# A lower bound from separate bonds, with squares for the couplings between them: 6 electrons in 5 orbitals of ethynol with its C1–C2–O angle at 100°

Ethynol (C₂H₂O, SMILES C#CO, with its heavy atoms numbered from the left), with its C1–C2–O angle set to 100°. It lies in the xy plane. Bond lengths in Å: C1–C2 1.20. We keep 6 electrons in 5 atom-centred combinations of RHF/def2-SVP orbitals, and freeze the other 16. They are 1 = sp(O), 2 = p(C1), 3 = sp(C2), 4 = pz(C1), 5 = pz(C2). Only the Coulomb integrals (pp|qq) and the larger exchange integrals (pq|pq) are kept, and the mean field of the others is included in h.

H = Σ h_pq E_pq + ½ Σ (pq|rs) (E_pq E_rs − δ_qr E_ps), where E_pq = a†_p↑ a_q↑ + a†_p↓ a_q↓. It is defined by these rounded integrals, in units of 5 millihartree, with h_pq = h_qp and (pq|rs) = (qp|rs) = (rs|pq). Any others are zero.
h11 = −556, h22 = −416, h33 = −462, h44 = −412, h55 = −456, h12 = 9, h13 = 17, h23 = −22, h45 = −37
(11|11) = 178, (11|22) = 58, (11|33) = 57, (11|44) = 53, (11|55) = 68, (22|22) = 126, (22|33) = 64, (22|44) = 111, (22|55) = 70, (33|33) = 130, (33|44) = 63, (33|55) = 112, (44|44) = 121, (44|55) = 71, (55|55) = 128
(24|24) = 6, (35|35) = 12

Proved bounds are rounded outwards, the gaps between them come from the printed numbers, and a number after “at most” is rounded up. Means, estimates and other approximate numbers below are rounded one at a time, so a list of them can miss its exact total in the last digit, and one that shows as zero may just be small. The bounds and gains that are used to compare choices come from unrounded coefficients, so a proof with rounded ones can differ from them. Choices that are combined are tuned again together, so their gains do not simply add.

The aim is to bound the lowest energy E of 6 electrons from below, while solving nothing larger than two orbitals. Write E12 for E_pq with p = 1 and q = 2, n1 = E11, T12 = E12 + E21, d1 = n1 (n1 − 1)/2 for double occupation, and |X|² = X†X.

An exchange integral K = (pq|pq) contributes −½ K n_p n_q − 2K S_p·S_q + K P_pq to H, where S_p is the spin in orbital p and P_pq = (E_pq² + E_qp²)/2 moves a pair. Between fragments, count its first term as part of the Coulomb repulsion.

## Choosing the fragments

Keep together pairs of orbitals that form bonds in the Hartree–Fock state, and give each fragment the number of electrons that it has there, rounded:
A: orbital 1, with two electrons
B: orbitals 2 and 3, joined by h23 = −22, with two electrons
C: orbitals 4 and 5, joined by h45 = −37, with two electrons
Solving each bond in the mean field of the rest gives occupations near m = (2, 0.5, 1.5, 1.2, 0.8). The potential that these put on each orbital from the other fragments is (232.5, 301.6, 274.4, 254.5, 330). Measure each fragment's excess of electrons Q, and each bond's dipole D, from them:
QA = n1 − 2, QB = n2 + n3 − 2, QC = n4 + n5 − 2
DB = (n2 − n3)/2 + 0.5, DC = (n4 − n5)/2 − 0.2

Then, with the mean field's double counting as the constant,
H = −798.4 + HA + HB + HC + W + 9 T12 + 17 T13 − 12 S2·S4 + 6 P24 − 24 S3·S5 + 12 P35
HA = −323.5 n1 + 178 d1
HB = −114.4 n2 − 187.6 n3 + 126 d2 + 130 d3 + 64 n2 n3 − 22 T23
HC = −157.5 n4 − 126 n5 + 121 d4 + 128 d5 + 71 n4 n5 − 37 T45
W = 57.5 QA QB + 60.5 QA QC + QA DB − 15 QA DC + 86.75 QB QC − 2.5 QB DC + 4.5 QC DB + 81 DB DC

## A trial state

Each bond's lowest singlet comes from a 3 × 3 matrix. With the electrons created in the order of their orbitals, up before down, the fragments' states are close to
φA = |2⟩, with ⟨HA⟩ ≈ −469.00
φB = 8|20⟩ + 33|↑↓⟩ − 33|↓↑⟩ + 50|02⟩, with ⟨HB⟩ ≈ −275.49 and ⟨DB²⟩ ≈ 0.28
φC = 50|20⟩ + 50|↑↓⟩ − 50|↓↑⟩ + 25|02⟩, with ⟨HC⟩ ≈ −268.31 and ⟨DC²⟩ ≈ 0.33
From the unrounded means, their product Φ has an energy of about −1811.23. Mixing in a little of what the couplings do to it, in amounts that are tuned numerically with the whole of H, gives
ψ = (1 − 0.38 DB DC − 0.03 E21 − 0.06 E31) Φ
and summing exactly over its determinants shows that E ≤ −1814.69.

## A first bound

Each T lies between −2 and 2, so the hops between fragments contribute at least −52. Each P_pq − 2 S_p·S_q is at least −1, as its two parts act on different occupations, so the exchange contributes at least −18. W has only cross terms, and since 2xy ≥ −x² − y², it becomes a sum of squares once enough of each Q² and D² is added. What is added is subtracted from that fragment's Hamiltonian. The amounts are tuned numerically. A Q² costs nothing so long as the fragment still prefers its own number of electrons, but a D² costs its mean value, so the tuning keeps those small.

Completing squares exactly, with the last Q eliminated, confirms that
W + 107.3 QA² + 55.1 QB² + 33.5 QC² + 43.6 DB² + 38.1 DC² ≥ 0.
Subtract from each fragment's Hamiltonian all the terms that were added for it to complete squares, and also μQ, with μ = −18, which changes nothing as the Q add up to zero. Its lowest levels with each number of electrons, rounded down, are then these.

| fragment | 0 | 1 | 2 | 3 | 4 |
| --- | --- | --- | --- | --- | --- |
| A | −465.20 | −448.80 | −469.00 | none | none |
| B | −267.30 | −272.42 | −289.16 | −281.36 | −287.30 |
| C | −171.53 | −242.19 | −282.84 | −224.09 | −133.53 |

Adding the lowest of each gives E ≥ −798.4 − 52 − 18 − 469 − 289.16 − 282.84 = −1909.4.

The lower bound is at most 94.71 below the upper bound. Evaluating each nonnegative part in ψ shows where that slack lies.

| part | slack |
| --- | --- |
| the bound on the hops | 51.89 |
| the bound on the exchange | 18.00 |
| the quadratic form | 19.48 |
| fragment A, above its lowest level | 0.00 |
| fragment B, above its lowest level | 2.38 |
| fragment C, above its lowest level | 2.94 |
| rounding of the total and of the rows above | 0.02 |

## What to improve

The couplings lower the energy from Φ to ψ by only about 3.46, as they act at second order, while this bound pays for them at first order. The cure is to use squares whose large part gives zero on Φ.

For the hops, it may help to use each bond's bonding and antibonding orbitals, which are nearly full and nearly empty unless the bond is stretched. Name them after the bond, with a star for antibonding. Before normalizing, simple ones are
B = (1, 2) and B* = (2, −1) on orbitals 2 and 3, with ⟨nB*⟩ ≈ 0.05 in φB
C = (4, 3) and C* = (3, −4) on orbitals 4 and 5, with ⟨nC*⟩ ≈ 0.05 in φC
Between the normalized orbitals, the hops are
(43/√5) T(1, B) + (1/√5) T(1, B*)

With the best coefficients, better squares would gain this much (computed, not proved).

| better squares for | gain |
| --- | --- |
| the hops as they stand | 46.19 |
| the hops in terms of bonding and antibonding orbitals | 51.53 |
| the exchange | 13.97 |
| the dipoles | 20.61 |

Combined with the exchange and the dipoles, the two ways of treating the hops would gain about 79.03 and 83.51 in all, when tuned together. Treat the hops in terms of bonding and antibonding orbitals, the exchange and the dipoles.

Besides rounding, two things can make a proof fall short: its tuning leaves safety margins, and it doesn't split a coupling between two fragments if either unrounded part would be under a fifth of it.

## Squares for the hops that Pauli's principle blocks

A hop τ T between two nearly full orbitals p and q can hardly act. Summing over spin, |α a_p† − τ a_q†|²/α = τ T_pq + α (2 − n_p) + (τ²/α)(2 − n_q), in which both new terms nearly vanish on Φ. Between two nearly empty orbitals, use |α a_p + τ a_q|²/α in the same way. With α tuned, and rounding up,
(43/√5) T(1, B) + 93.1(2 − n1) + 3.98(2 − nB) ≥ 0

## Squares for the charge transfer

Let [Q > 0] and [Q < 0] project on too many and too few electrons in the fragment of orbital p. Removing an electron from p either starts from Q > 0 or ends at Q < 0, so, summing over spin,
|α a_p [Q > 0] + τ a_q|²/α + |α′ a_p† [Q < 0] − τ a_q†|²/α′ = τ T_pq + α n_p [Q > 0] + (τ²/α) n_q + α′ (2 − n_p) [Q < 0] + (τ²/α′)(2 − n_q).
The terms with α and α′ act only on ionized fragments, whose levels have room to come down. A hop's coefficient can be split into a part τ for each of its ends, to use the room in both fragments. With tuned values, and rounding up,
(1/√5) T(1, B*) + 5.4(2 − n1) [QA < 0] + 0.04(2 − nB*) ≥ 0

## Squares for the exchange

The spin S_p of one orbital in a bond turns the bond's singlet into its triplet. So does the anti-Hermitian spin current S_pq − S_qp, where S_pq = ½ a_p† σ a_q with σ the Pauli matrices. A combination Y of the two annihilates the singlet if, apart from its sign, the current's coefficient is the covalent amplitude divided by the sum of the ionic ones. Rounding that gives
Y2 = S2 − 0.57(S23 − S32)
Y5 = S5 + 0.67(S45 − S54)

For a spin S_r in another fragment, summing over components, |α Y_p + ½ τ S_r|²/α = τ S_p·S_r + α |Y_p|² + (τ²/4α) S_r², and α can grow until an excited level of p's fragment comes down to its ground state. With tuned values, and rounding up,
−12 S2·S4 + 10.2|Y2|² + 3.53 S4² ≥ 0
−24 S3·S5 + 32.5|Y5|² + 4.44 S3² ≥ 0

Removing a pair from orbital p, with b_p = a_p↓ a_p↑, either starts from Q > 0 in its fragment or ends at Q < −1. With brackets for the projectors on these, and e_p = 1 − n_p + d_p for an empty orbital, the squares |α b_p [Q > 0] + τ b_q|²/α + |α′ b_p† [Q < −1] + τ b_q†|²/α′ give, after rounding up,
2 P24 + 24 d2 [QB > 0] + 0.17 d4 + 41 e2 [QB < −1] + 0.1 e4 ≥ 0
4 P24 + 6.5 d4 [QC > 0] + 2.47 d2 + 26 e4 [QC < −1] + 0.62 e2 ≥ 0
12 P35 + 50 d5 [QC > 0] + 2.88 d3 + 14.3 e5 [QC < −1] + 10.07 e3 ≥ 0

## Squares for the dispersion

Give half of each product of two dipoles to each of its bonds. The terms of W with a dipole are then Σ D V, where the fields are
VB = QA + 4.5 QC + 40.5 DC
VC = −15 QA − 2.5 QB + 40.5 DB
D doesn't vanish on a bond's state φ, but the anti-Hermitian current E_pq − E_qp excites φ in nearly the same way. So R = D + y (E_pq − E_qp) nearly annihilates it, when y minimizes the length of Rφ:
RB = DB − 0.31(E23 − E32), with ⟨|RB|²⟩ ≈ 0.025 in φB
RC = DC − 0.35(E45 − E54), with ⟨|RC|²⟩ ≈ 0.007 in φC
The current drops out of the cross term of the square w |R + V/2w|² = w |R|² + D V + V²/4w, because it commutes with V. That replaces D V by −V²/4w, a polarization energy, and subtracts w |R|² from the bond's Hamiltonian. So w can grow until that brings one of the bond's other levels down to φ. Tuning all the coefficients together gives w = 38.3 for B and w = 44.4 for C. What is left of W is its terms with two Q, which we call W′.

## The improved bound

Completing squares exactly, with the last Q eliminated, confirms that
W′ − VB²/153.2 − VC²/177.6 + 30.9 QA² + 44.4 QB² + 49.5 QC² + 10.1 DB² + 11.1 DC² ≥ 0.
Subtract from each fragment's Hamiltonian all the terms that were added for it to complete squares, and also μQ, with μ = −15, which changes nothing as the Q add up to zero. Its lowest levels with each number of electrons, rounded down, are then these.

| fragment | 0 | 1 | 2 | 3 | 4 |
| --- | --- | --- | --- | --- | --- |
| A | −350.60 | −467.90 | −469.00 | none | none |
| B | −279.43 | −263.66 | −284.09 | −283.16 | −281.05 |
| C | −270.62 | −260.39 | −274.64 | −273.35 | −260.89 |

Adding the lowest of each gives E ≥ −798.4 − 469 − 284.09 − 274.64 = −1826.13.

The lower bound is at most 11.44 below the upper bound. Evaluating each nonnegative part in ψ shows where that slack lies.

| part | slack |
| --- | --- |
| the squares for T(1, B) | 0.13 |
| the squares for T(1, B*) | 0.08 |
| the squares for S2·S4 | 1.70 |
| the squares for P24 | 0.43 |
| the squares for S3·S5 | 1.58 |
| the squares for P35 | 1.68 |
| the square with RB | 2.28 |
| the square with RC | 0.88 |
| the quadratic form | 0.38 |
| fragment A, above its lowest level | 0.00 |
| fragment B, above its lowest level | 1.24 |
| fragment C, above its lowest level | 1.06 |

## Result

So −1826.13 ≤ E ≤ −1814.69 is proved for this Hamiltonian. The window is 11.44 wide (about 57 millihartree). Diagonalizing in floating point gives E ≈ −1816.32, which isn't part of the proof.

# The same method for two C–C π bonds and one lone pair of ethynol with its C1–C2–O angle at 120°

Ethynol (C₂H₂O, SMILES C#CO, with its heavy atoms numbered from the left), with its C1–C2–O angle set to 120°. It lies in the xy plane. Bond lengths in Å: C1–C2 1.20. We keep 6 electrons in 5 atom-centred combinations of RHF/def2-SVP orbitals, and freeze the other 16. They are 1 = sp(O), 2 = p(C1), 3 = sp(C2), 4 = pz(C1), 5 = pz(C2). Only the Coulomb integrals (pp|qq) and the larger exchange integrals (pq|pq) are kept, and the mean field of the others is included in h. Off-diagonal elements of h that are smaller than 20 millihartree are dropped.

H = Σ h_pq E_pq + ½ Σ (pq|rs) (E_pq E_rs − δ_qr E_ps), where E_pq = a†_p↑ a_q↑ + a†_p↓ a_q↓. It is defined by these rounded integrals, in units of 5 millihartree, with h_pq = h_qp and (pq|rs) = (qp|rs) = (rs|pq). Any others are zero.
h11 = −551, h22 = −409, h33 = −462, h44 = −409, h55 = −456, h13 = 22, h23 = −29, h45 = −39
(11|11) = 179, (11|22) = 48, (11|33) = 59, (11|44) = 47, (11|55) = 68, (22|22) = 125, (22|33) = 67, (22|44) = 111, (22|55) = 70, (33|33) = 132, (33|44) = 66, (33|55) = 114, (44|44) = 121, (44|55) = 71, (55|55) = 128
(24|24) = 6, (35|35) = 10

The aim is to bound the lowest energy E of 6 electrons from below, while solving nothing larger than two orbitals.

## Choosing the fragments

Keep together pairs of orbitals that form bonds in the Hartree–Fock state, and give each fragment the number of electrons that it has there, rounded:
A: orbital 1, with two electrons
B: orbitals 2 and 3, joined by h23 = −29, with two electrons
C: orbitals 4 and 5, joined by h45 = −39, with two electrons
Solving each bond in the mean field of the rest gives occupations near m = (2, 0.7, 1.3, 1.2, 0.8). The potential that these put on each orbital from the other fragments is (221.1, 281.6, 284.4, 255.4, 326.7). Measure each fragment's excess of electrons Q, and each bond's dipole D, from them:
QA = n1 − 2, QB = n2 + n3 − 2, QC = n4 + n5 − 2
DB = (n2 − n3)/2 + 0.3, DC = (n4 − n5)/2 − 0.2

Then, with the mean field's double counting as the constant,
H = −788.44 + HA + HB + HC + W + 22 T13 − 12 S2·S4 + 6 P24 − 20 S3·S5 + 10 P35
HA = −329.9 n1 + 179 d1
HB = −127.4 n2 − 177.6 n3 + 125 d2 + 132 d3 + 67 n2 n3 − 29 T23
HC = −153.6 n4 − 129.3 n5 + 121 d4 + 128 d5 + 71 n4 n5 − 39 T45
W = 53.5 QA QB + 57.5 QA QC − 11 QA DB − 21 QA DC + 88.25 QB QC − 2.5 QB DC + 1.5 QC DB + 81 DB DC

## A trial state

Each bond's lowest singlet comes from a 3 × 3 matrix. With the electrons created in the order of their orbitals, up before down, the fragments' states are close to
φA = |2⟩, with ⟨HA⟩ ≈ −480.80
φB = 20|20⟩ + 50|↑↓⟩ − 50|↓↑⟩ + 49|02⟩, with ⟨HB⟩ ≈ −279.20 and ⟨DB²⟩ ≈ 0.30
φC = 45|20⟩ + 50|↑↓⟩ − 50|↓↑⟩ + 29|02⟩, with ⟨HC⟩ ≈ −269.97 and ⟨DC²⟩ ≈ 0.34
From the unrounded means, their product Φ has an energy of about −1818.58. Mixing in a little of what the couplings do to it, in amounts that are tuned numerically with the whole of H, gives
ψ = (1 − 0.34 DB DC + 0.02 E21 − 0.12 E31) Φ
and summing exactly over its determinants shows that E ≤ −1824.17.

## A first bound

Each T lies between −2 and 2, so the hops between fragments contribute at least −44. Each P_pq − 2 S_p·S_q is at least −1, as its two parts act on different occupations, so the exchange contributes at least −16.

Completing squares exactly, with the last Q eliminated, confirms that
W + 120.6 QA² + 29.3 QB² + 60.8 QC² + 42.6 DB² + 38.7 DC² ≥ 0.
Subtract from each fragment's Hamiltonian all the terms that were added for it to complete squares, and also μQ, with μ = 2, which changes nothing as the Q add up to zero. Its lowest levels with each number of electrons, rounded down, are then these.

| fragment | 0 | 1 | 2 | 3 | 4 |
| --- | --- | --- | --- | --- | --- |
| A | −478.40 | −448.50 | −480.80 | none | none |
| B | −117.04 | −225.80 | −293.88 | −271.10 | −210.04 |
| C | −240.75 | −250.73 | −285.20 | −271.67 | −281.55 |

Adding the lowest of each gives E ≥ −788.44 − 44 − 16 − 480.8 − 293.88 − 285.2 = −1908.32.

The lower bound is at most 84.15 below the upper bound.

| part | slack |
| --- | --- |
| the bound on the hops | 39.39 |
| the bound on the exchange | 16.00 |
| the quadratic form | 22.17 |
| fragment A, above its lowest level | 0.49 |
| fragment B, above its lowest level | 3.24 |
| fragment C, above its lowest level | 2.86 |

## What to improve

The couplings lower the energy from Φ to ψ by only about 5.59, as they act at second order, while this bound pays for them at first order.

For the hops, it may help to use each bond's bonding and antibonding orbitals, which are nearly full and nearly empty unless the bond is stretched. Before normalizing, simple ones are
B = (3, 4) and B* = (4, −3) on orbitals 2 and 3, with ⟨nB*⟩ ≈ 0.08 in φB
C = (4, 3) and C* = (3, −4) on orbitals 4 and 5, with ⟨nC*⟩ ≈ 0.05 in φC
Between the normalized orbitals, the hops are
17.6 T(1, B) − 13.2 T(1, B*)

With the best coefficients, better squares would gain this much (computed, not proved).

| better squares for | gain |
| --- | --- |
| the hops as they stand | 40.92 |
| the hops in terms of bonding and antibonding orbitals | 40.47 |
| the exchange | 11.03 |
| the dipoles | 23.88 |

Combined with the exchange and the dipoles, the two ways of treating the hops would gain about 76.44 and 74.09 in all, when tuned together. Treat the hops as they stand, the exchange and the dipoles.

## Squares for the charge transfer

With tuned values, and rounding up,
22 T13 + 115(2 − n1) [QA < 0] + 4.21(2 − n3) ≥ 0

## Squares for the exchange

The spin S_p of one orbital in a bond turns the bond's singlet into its triplet. So does the anti-Hermitian spin current S_pq − S_qp, where S_pq = ½ a_p† σ a_q with σ the Pauli matrices. A combination Y of the two annihilates the singlet if, apart from its sign, the current's coefficient is the covalent amplitude divided by the sum of the ionic ones. Rounding that gives
Y2 = S2 − 0.72(S23 − S32)
Y3 = S3 + 0.72(S23 − S32)
Y4 = S4 − 0.68(S45 − S54)
Y5 = S5 + 0.68(S45 − S54)

With tuned values, and rounding up,
−5 S2·S4 + 5.7|Y2|² + 1.1 S4² ≥ 0
−7 S2·S4 + 13|Y4|² + 0.95 S2² ≥ 0
−11 S3·S5 + 13|Y3|² + 2.33 S5² ≥ 0
−9 S3·S5 + 17|Y5|² + 1.2 S3² ≥ 0

Removing a pair from orbital p, with b_p = a_p↓ a_p↑, either starts from Q > 0 in its fragment or ends at Q < −1. With brackets for the projectors on these, and e_p = 1 − n_p + d_p for an empty orbital, the squares |α b_p [Q > 0] + τ b_q|²/α + |α′ b_p† [Q < −1] + τ b_q†|²/α′ give
6 P24 + 13 d4 [QC > 0] + 2.77 d2 + 39 e4 [QC < −1] + 0.93 e2 ≥ 0
3 P35 + 11 d3 [QB > 0] + 0.82 d5 + 100 e3 [QB < −1] + 0.09 e5 ≥ 0
7 P35 + 23 d5 [QC > 0] + 2.14 d3 + 27 e5 [QC < −1] + 1.82 e3 ≥ 0

## Squares for the dispersion

The terms of W with a dipole are then Σ D V, where the fields are
VB = −11 QA + 1.5 QC + 40.5 DC
VC = −21 QA − 2.5 QB + 40.5 DB
D doesn't vanish on a bond's state φ, but the anti-Hermitian current E_pq − E_qp excites φ in nearly the same way. So R = D + y (E_pq − E_qp) nearly annihilates it, when y minimizes the length of Rφ:
RB = DB − 0.32(E23 − E32), with ⟨|RB|²⟩ ≈ 0.014 in φB
RC = DC − 0.36(E45 − E54), with ⟨|RC|²⟩ ≈ 0.005 in φC
Tuning all the coefficients together gives w = 56.3 for B and w = 55.3 for C.

## The improved bound

Completing squares exactly, with the last Q eliminated, confirms that
W′ − VB²/225.2 − VC²/221.2 + 30.7 QA² + 39.9 QB² + 48.8 QC² + 8.9 DB² + 7.9 DC² ≥ 0.
Subtract from each fragment's Hamiltonian all the terms that were added for it to complete squares, and also μQ, with μ = −4, which changes nothing as the Q add up to zero. Its lowest levels with each number of electrons, rounded down, are then these.

| fragment | 0 | 1 | 2 | 3 | 4 |
| --- | --- | --- | --- | --- | --- |
| A | −360.80 | −479.60 | −480.80 | none | none |
| B | −284.64 | −253.01 | −288.00 | −286.44 | −258.38 |
| C | −271.82 | −247.23 | −274.93 | −273.32 | −259.35 |

Adding the lowest of each gives E ≥ −788.44 − 480.8 − 288 − 274.93 = −1832.17.

The lower bound is at most 8.00 below the upper bound.

| part | slack |
| --- | --- |
| the squares for T13 | 0.26 |
| the squares for S2·S4 | 1.06 |
| the squares for P24 | 0.44 |
| the squares for S3·S5 | 1.75 |
| the squares for P35 | 1.01 |
| the square with RB | 1.32 |
| the square with RC | 0.65 |
| the quadratic form | 0.89 |
| fragment A, above its lowest level | 0.02 |
| fragment B, above its lowest level | 0.16 |
| fragment C, above its lowest level | 0.44 |

## Result

So −1832.17 ≤ E ≤ −1824.17 is proved for this Hamiltonian. The window is 8.00 wide (about 40 millihartree). Diagonalizing in floating point gives E ≈ −1825.60, which isn't part of the proof.

# The same method for two C–C π bonds and one lone pair of ethynol with its C1–C2–O angle at 140°

Ethynol (C₂H₂O, SMILES C#CO, with its heavy atoms numbered from the left), with its C1–C2–O angle set to 140°. It lies in the xy plane. Bond lengths in Å: C1–C2 1.20. We keep 6 electrons in 5 atom-centred combinations of RHF/def2-SVP orbitals, and freeze the other 16. They are 1 = sp(O), 2 = p(C1), 3 = sp(C2), 4 = pz(C1), 5 = pz(C2). Only the Coulomb integrals (pp|qq) and the larger exchange integrals (pq|pq) are kept, and the mean field of the others is included in h.

H = Σ h_pq E_pq + ½ Σ (pq|rs) (E_pq E_rs − δ_qr E_ps), where E_pq = a†_p↑ a_q↑ + a†_p↓ a_q↓. It is defined by these rounded integrals, in units of 5 millihartree, with h_pq = h_qp and (pq|rs) = (qp|rs) = (rs|pq). Any others are zero.
h11 = −547, h22 = −405, h33 = −461, h44 = −408, h55 = −456, h12 = −7, h13 = 26, h23 = −34, h45 = −40
(11|11) = 181, (11|22) = 43, (11|33) = 62, (11|44) = 44, (11|55) = 68, (22|22) = 125, (22|33) = 70, (22|44) = 110, (22|55) = 70, (33|33) = 132, (33|44) = 68, (33|55) = 115, (44|44) = 121, (44|55) = 72, (55|55) = 128
(24|24) = 6, (35|35) = 8

The aim is to bound the lowest energy E of 6 electrons from below, while solving nothing larger than two orbitals.

## Choosing the fragments

Keep together pairs of orbitals that form bonds in the Hartree–Fock state, and give each fragment the number of electrons that it has there, rounded:
A: orbital 1, with two electrons
B: orbitals 2 and 3, joined by h23 = −34, with two electrons
C: orbitals 4 and 5, joined by h45 = −40, with two electrons
Solving each bond in the mean field of the rest gives occupations near m = (2, 0.9, 1.1, 1.1, 0.9). The potential that these put on each orbital from the other fragments is (216.5, 266.7, 298.7, 259.1, 321.1). Measure each fragment's excess of electrons Q, and each bond's dipole D, from them:
QA = n1 − 2, QB = n2 + n3 − 2, QC = n4 + n5 − 2
DB = (n2 − n3)/2 + 0.1, DC = (n4 − n5)/2 − 0.1

Then, with the mean field's double counting as the constant,
H = −787.8 + HA + HB + HC + W − 7 T12 + 26 T13 − 12 S2·S4 + 6 P24 − 16 S3·S5 + 8 P35
HA = −330.5 n1 + 181 d1
HB = −138.3 n2 − 162.3 n3 + 125 d2 + 132 d3 + 70 n2 n3 − 34 T23
HC = −148.9 n4 − 134.9 n5 + 121 d4 + 128 d5 + 72 n4 n5 − 40 T45
W = 52.5 QA QB + 56 QA QC − 19 QA DB − 24 QA DC + 89 QB QC − 3 QB DC − QC DB + 80 DB DC

## A trial state

Each bond's lowest singlet comes from a 3 × 3 matrix. With the electrons created in the order of their orbitals, up before down, the fragments' states are close to
φA = |2⟩, with ⟨HA⟩ ≈ −480.00
φB = 27|20⟩ + 50|↑↓⟩ − 50|↓↑⟩ + 41|02⟩, with ⟨HB⟩ ≈ −276.61 and ⟨DB²⟩ ≈ 0.31
φC = 44|20⟩ + 50|↑↓⟩ − 50|↓↑⟩ + 30|02⟩, with ⟨HC⟩ ≈ −270.66 and ⟨DC²⟩ ≈ 0.35
From the unrounded means, their product Φ has an energy of about −1815.14. Mixing in a little of what the couplings do to it, in amounts that are tuned numerically with the whole of H, gives
ψ = (1 − 0.31 DB DC + 0.04 E21 − 0.15 E31) Φ
and summing exactly over its determinants shows that E ≤ −1824.08.

## A first bound

Each T lies between −2 and 2, so the hops between fragments contribute at least −66. Each P_pq − 2 S_p·S_q is at least −1, as its two parts act on different occupations, so the exchange contributes at least −14.

Completing squares exactly, with the last Q eliminated, confirms that
W + 115.4 QA² + 59.8 QB² + 66.9 QC² + 41 DB² + 39.3 DC² ≥ 0.
Subtract from each fragment's Hamiltonian all the terms that were added for it to complete squares, and also μQ, with μ = −8, which changes nothing as the Q add up to zero. Its lowest levels with each number of electrons, rounded down, are then these.

| fragment | 0 | 1 | 2 | 3 | 4 |
| --- | --- | --- | --- | --- | --- |
| A | −477.60 | −453.90 | −480.00 | none | none |
| B | −255.61 | −263.67 | −291.68 | −279.15 | −287.81 |
| C | −284.00 | −267.14 | −286.36 | −266.86 | −282.60 |

Adding the lowest of each gives E ≥ −787.8 − 66 − 14 − 480 − 291.68 − 286.36 = −1925.84.

The lower bound is at most 101.76 below the upper bound.

| part | slack |
| --- | --- |
| the bound on the hops | 55.22 |
| the bound on the exchange | 14.00 |
| the quadratic form | 25.29 |
| fragment A, above its lowest level | 0.81 |
| fragment B, above its lowest level | 3.46 |
| fragment C, above its lowest level | 2.97 |
| rounding of the total and of the rows above | 0.01 |

## What to improve

The couplings lower the energy from Φ to ψ by only about 8.94, as they act at second order, while this bound pays for them at first order.

For the hops, it may help to use each bond's bonding and antibonding orbitals, which are nearly full and nearly empty unless the bond is stretched. Before normalizing, simple ones are
B = (1, 1) and B* = (1, −1) on orbitals 2 and 3, with ⟨nB*⟩ ≈ 0.08 in φB
C = (1, 1) and C* = (1, −1) on orbitals 4 and 5, with ⟨nC*⟩ ≈ 0.06 in φC
Between the normalized orbitals, the hops are
(19/√2) T(1, B) − (33/√2) T(1, B*)

With the best coefficients, better squares would gain this much (computed, not proved).

| better squares for | gain |
| --- | --- |
| the hops as they stand | 59.24 |
| the hops in terms of bonding and antibonding orbitals | 58.25 |
| the exchange | 9.45 |
| the dipoles | 25.09 |

Combined with the exchange and the dipoles, the two ways of treating the hops would gain about 93.37 and 90.40 in all, when tuned together. Treat the hops as they stand, the exchange and the dipoles.

## Squares for the charge transfer

With tuned values, and rounding up,
−7 T12 + 26(2 − n1) [QA < 0] + 1.89(2 − n2) ≥ 0
26 T13 + 99.9(2 − n1) [QA < 0] + 6.77(2 − n3) ≥ 0

## Squares for the exchange

The spin S_p of one orbital in a bond turns the bond's singlet into its triplet. So does the anti-Hermitian spin current S_pq − S_qp, where S_pq = ½ a_p† σ a_q with σ the Pauli matrices. A combination Y of the two annihilates the singlet if, apart from its sign, the current's coefficient is the covalent amplitude divided by the sum of the ionic ones. Rounding that gives
Y3 = S3 + 0.74(S23 − S32)
Y4 = S4 − 0.68(S45 − S54)
Y5 = S5 + 0.68(S45 − S54)

With tuned values, and rounding up,
−12 S2·S4 + 17|Y4|² + 2.12 S2² ≥ 0
−13 S3·S5 + 14|Y3|² + 3.02 S5² ≥ 0
−3 S3·S5 + 3.7|Y5|² + 0.61 S3² ≥ 0

Removing a pair from orbital p, with b_p = a_p↓ a_p↑, either starts from Q > 0 in its fragment or ends at Q < −1. With brackets for the projectors on these, and e_p = 1 − n_p + d_p for an empty orbital, the squares |α b_p [Q > 0] + τ b_q|²/α + |α′ b_p† [Q < −1] + τ b_q†|²/α′ give
6 P24 + 16 d4 [QC > 0] + 2.25 d2 + 72 e4 [QC < −1] + 0.5 e2 ≥ 0
6 P35 + 16 d3 [QB > 0] + 2.25 d5 + 114 e3 [QB < −1] + 0.32 e5 ≥ 0
2 P35 + 7.9 d5 [QC > 0] + 0.51 d3 + 24 e5 [QC < −1] + 0.17 e3 ≥ 0

## Squares for the dispersion

The terms of W with a dipole are then Σ D V, where the fields are
VB = −19 QA − QC + 40 DC
VC = −24 QA − 3 QB + 40 DB
D doesn't vanish on a bond's state φ, but the anti-Hermitian current E_pq − E_qp excites φ in nearly the same way. So R = D + y (E_pq − E_qp) nearly annihilates it, when y minimizes the length of Rφ:
RB = DB − 0.33(E23 − E32), with ⟨|RB|²⟩ ≈ 0.004 in φB
RC = DC − 0.36(E45 − E54), with ⟨|RC|²⟩ ≈ 0.003 in φC
Tuning all the coefficients together gives w = 65.8 for B and w = 66.1 for C.

## The improved bound

Completing squares exactly, with the last Q eliminated, confirms that
W′ − VB²/263.2 − VC²/264.4 + 29.3 QA² + 41.9 QB² + 47.4 QC² + 7.4 DB² + 7.2 DC² ≥ 0.
Subtract from each fragment's Hamiltonian all the terms that were added for it to complete squares, and also μQ, with μ = 7, which changes nothing as the Q add up to zero. Its lowest levels with each number of electrons, rounded down, are then these.

| fragment | 0 | 1 | 2 | 3 | 4 |
| --- | --- | --- | --- | --- | --- |
| A | −355.00 | −478.70 | −480.00 | none | none |
| B | −286.33 | −245.16 | −289.39 | −287.91 | −265.30 |
| C | −272.66 | −232.91 | −275.53 | −274.45 | −261.09 |

Adding the lowest of each gives E ≥ −787.8 − 480 − 289.39 − 275.53 = −1832.72.

The lower bound is at most 8.64 below the upper bound.

| part | slack |
| --- | --- |
| the squares for T12 | 0.46 |
| the squares for T13 | 0.53 |
| the squares for S2·S4 | 1.07 |
| the squares for P24 | 0.35 |
| the squares for S3·S5 | 1.80 |
| the squares for P35 | 0.83 |
| the square with RB | 0.77 |
| the square with RC | 0.55 |
| the quadratic form | 1.32 |
| fragment A, above its lowest level | 0.04 |
| fragment B, above its lowest level | 0.45 |
| fragment C, above its lowest level | 0.47 |

## Result

So −1832.72 ≤ E ≤ −1824.08 is proved for this Hamiltonian. The window is 8.64 wide (about 43 millihartree). Diagonalizing in floating point gives E ≈ −1825.51, which isn't part of the proof.